Magnetization steps of spins 1/2 on a 12-site fragment of the face-centred cubic lattice

All 12 sites have spin s = 1/2. H = Σ J Sᵢ·Sⱼ over 21 bonds:
J = 1 on 1–2, 1–5, 1–6, 2–5, 2–6, 3–7, 3–8, 4–5, 4–8, 4–9, 5–6, 5–9, 5–10, 6–10, 7–8, 7–11, 7–12, 8–9, 8–11, 8–12, 11–12
Bound the lowest energy E(S) of each total spin. With M the total Sᶻ, which M are provably the ground state's in H − hM?

Bounds on E(S) are rounded outwards (lower ones down, upper ones up), and the largest ε is rounded up. Gaps, steps and percentages come from the printed numbers.

The polarized state has E(6) = 21×0.25 = 5.25. A magnon Σ uᵢS⁻ᵢ lowers this by ε if εuᵢ = Σⱼ J sⱼ(uᵢ − uⱼ). Here Σⱼ J sⱼ is 1.5 on {1,2,4,9,11,12}, 1 on {3,10}, 3 on {5,8} and 2 on {6,7}, which leads to ε(ε − 1)²(ε − 2)³(ε − 5/2)²(ε² − (7/2)ε + 1/2)(ε² − (9/2)ε + 3) = 0. The largest ε is the top root of ε² − (9/2)ε + 3, just under 3.6862. Magnons are bosons whose hard cores and SᶻSᶻ repulsion (J > 0) only raise the energy, so E(6 − k) ≥ 5.25 − 3.6862k, and ε is the saturation field.

For S = 4, split H − 2.6M into solvable pieces, whose minima add up to a lower bound. S(A) sums the spins on the sites A, and a ⊗ b → c gives the sizes of two spins and of their sum. M′ is a piece's own M:
  0.4 S₁·S₂ − 0.4M′ is least at 1/2 ⊗ 1/2 → 0: 0.4×(−0.75) − 0.4×0 = −0.3; likewise S₁₁·S₁₂
  0.4 S₄·S₉ − 0.4M′ is least at 1/2 ⊗ 1/2 → 0: 0.4×(−0.75) − 0.4×0 = −0.3
  0.3 S₅·S(4,9,10) − 0.6M′ is least at 1/2 ⊗ 3/2 → 1: 0.3×(−1.25) − 0.6×1 = −0.975; likewise S₈·S(3,4,9)
  0.1 S₅·S(1,2,4,10) − 0.25M′ is least at 1/2 ⊗ 2 → 3/2: 0.1×(−1.5) − 0.25×(3/2) = −0.525; likewise S₅·S(1,2,9,10), S₈·S(3,4,11,12) and S₈·S(3,9,11,12)
  0.3 S₅·S(1,2,4,6,9,10) is least at 1/2 ⊗ 3 → 5/2: 0.3×(−2) = −0.6; likewise S₈·S(3,4,7,9,11,12)
  0.4 S₆·S(1,10) − 0.6M′ is least at 1/2 ⊗ 1 → 1/2: 0.4×(−1) − 0.6×(1/2) = −0.7; likewise S₆·S(2,10), S₇·S(3,11) and S₇·S(3,12)
  0.05 S(1,2,6)² − 0.15M′ is least at spin 1/2: 0.05×0.75 − 0.15×(1/2) = −0.0375; likewise S(7,11,12)²
  0.1 S(3,7,8)² − 0.3M′ is least at spin 1/2: 0.1×0.75 − 0.3×(1/2) = −0.075; likewise S(5,6,10)²
  0.15 S(4,5,9)² − 0.25M′ is least at spin 1/2: 0.15×0.75 − 0.25×(1/2) = −0.0125; likewise S(4,8,9)²
  0.25 S(1,2,5,6)² − 0.95M′ is least at spin 1: 0.25×2 − 0.95×1 = −0.45; likewise S(7,8,11,12)²
Bonds in several pieces get their full J: 0.5 + 0.4 + 0.1 = 1 on 1–2, 1–6; 0.5 + 0.3 + 2×0.1 = 1 on 1–5; 2×0.4 + 0.2 = 1 on 3–7; 2×0.3 + 0.2 + 2×0.1 = 1 on 3–8; 3×0.3 + 0.1 = 1 on 4–5; 0.4 + 2×0.3 = 1 on 4–9; 0.5 + 0.3 + 0.2 = 1 on 5–6 (and bonds equivalent by symmetry). The pieces' fields total 0.95 + 0.6 + 0.4 + 2×0.25 + 0.15 = 2.6 on 1, 2, 11, 12; 3×0.6 + 0.3 + 2×0.25 = 2.6 on 3, 10; 2×0.6 + 0.4 + 4×0.25 = 2.6 on 4, 9; 0.95 + 0.6 + 0.3 + 3×0.25 = 2.6 on 5, 8; 0.95 + 2×0.6 + 0.3 + 0.15 = 2.6 on 6, 7. Subtract the squares' s(s+1) terms, 2.85. The sum is −2×0.3 − 0.3 − 2×0.975 − 4×0.525 − 2×0.6 − 4×0.7 − 2×0.0375 − 2×0.075 − 2×0.0125 − 2×0.45 − 2.85 = −12.95, so at M = S, E(S) ≥ −12.95 + 2.6S.

A moment bound minimizes ⟨H⟩ requiring only ⟨O†O⟩ ≥ 0 for spin polynomials O of a given degree (at degree 3, scalars and vectors on connected sites), and that S² acts as S(S+1) in the moments used. From degree 2 it also uses two facts about a sector's lowest state: ⟨[H, Sᵢ·Sⱼ×Sₖ]⟩ = 0, and ⟨[O, [H, O]]⟩ ≥ 0 for O = Σ c Sᵢ·Sⱼ. At S = 4 the sizes are 22 (<0.1 s), 312 (0.3 s) and 840 (1 s) moments. Certified bounds on E(S), with the pieces retuned for each S:
S | multiplets | magnons ≥ | pieces ≥ | degree 1 ≥ | degree 2 ≥ | degree 3 ≥ | trial ≤
5 | 11 | 1.563 | 1.314 | −5.494 | 1.563 | 1.563 | 1.564
4 | 54 | −2.123 | −2.515 | −7.123 | −1.724 | −1.722 | −1.721
3 | 154 | −5.809 | −4.500 | −8.251 | −3.294 | −3.228 | −3.210
2 | 275 | −9.495 | −5.950 | −8.079 | −4.714 | −4.707 | −4.706
1 | 297 | −13.181 | −6.000 | −7.593 | −4.799 | −4.751 | −4.749
0 | 132 | −16.868 | −6.000 | −6.841 | −4.761 | −4.751 | −4.749

Relative to the spectrum's width, about 5.25 + 4.749 = 9.999, the worst gaps to the trial energies are 121% for magnons (at S = 0), 13% for pieces (at S = 3), 71% for degree 1 (at S = 5), 0.84% for degree 2 (at S = 3) and 0.18% for degree 3 (at S = 3).

M = S is lowest wherever its trial energy − hS is below the lower bound − hS′ of every other spin S′. That proves these steps below saturation:
  M = 1 between h = −4.749 + 4.751 = 0.002 and −4.707 + 4.749 = 0.042
  M = 2 between h = −4.706 + 4.751 = 0.045 and −3.228 + 4.706 = 1.478
  M = 4 between h = −1.721 + 3.228 = 1.507 and 1.563 + 1.721 = 3.284
  M = 5 between h = 1.564 + 1.722 = 3.286 and 5.25 − 1.564 = 3.686
The widest of these, at 2/3 of the full M, spans 48% of the saturation field. The table leaves M = 0 and 3 undecided.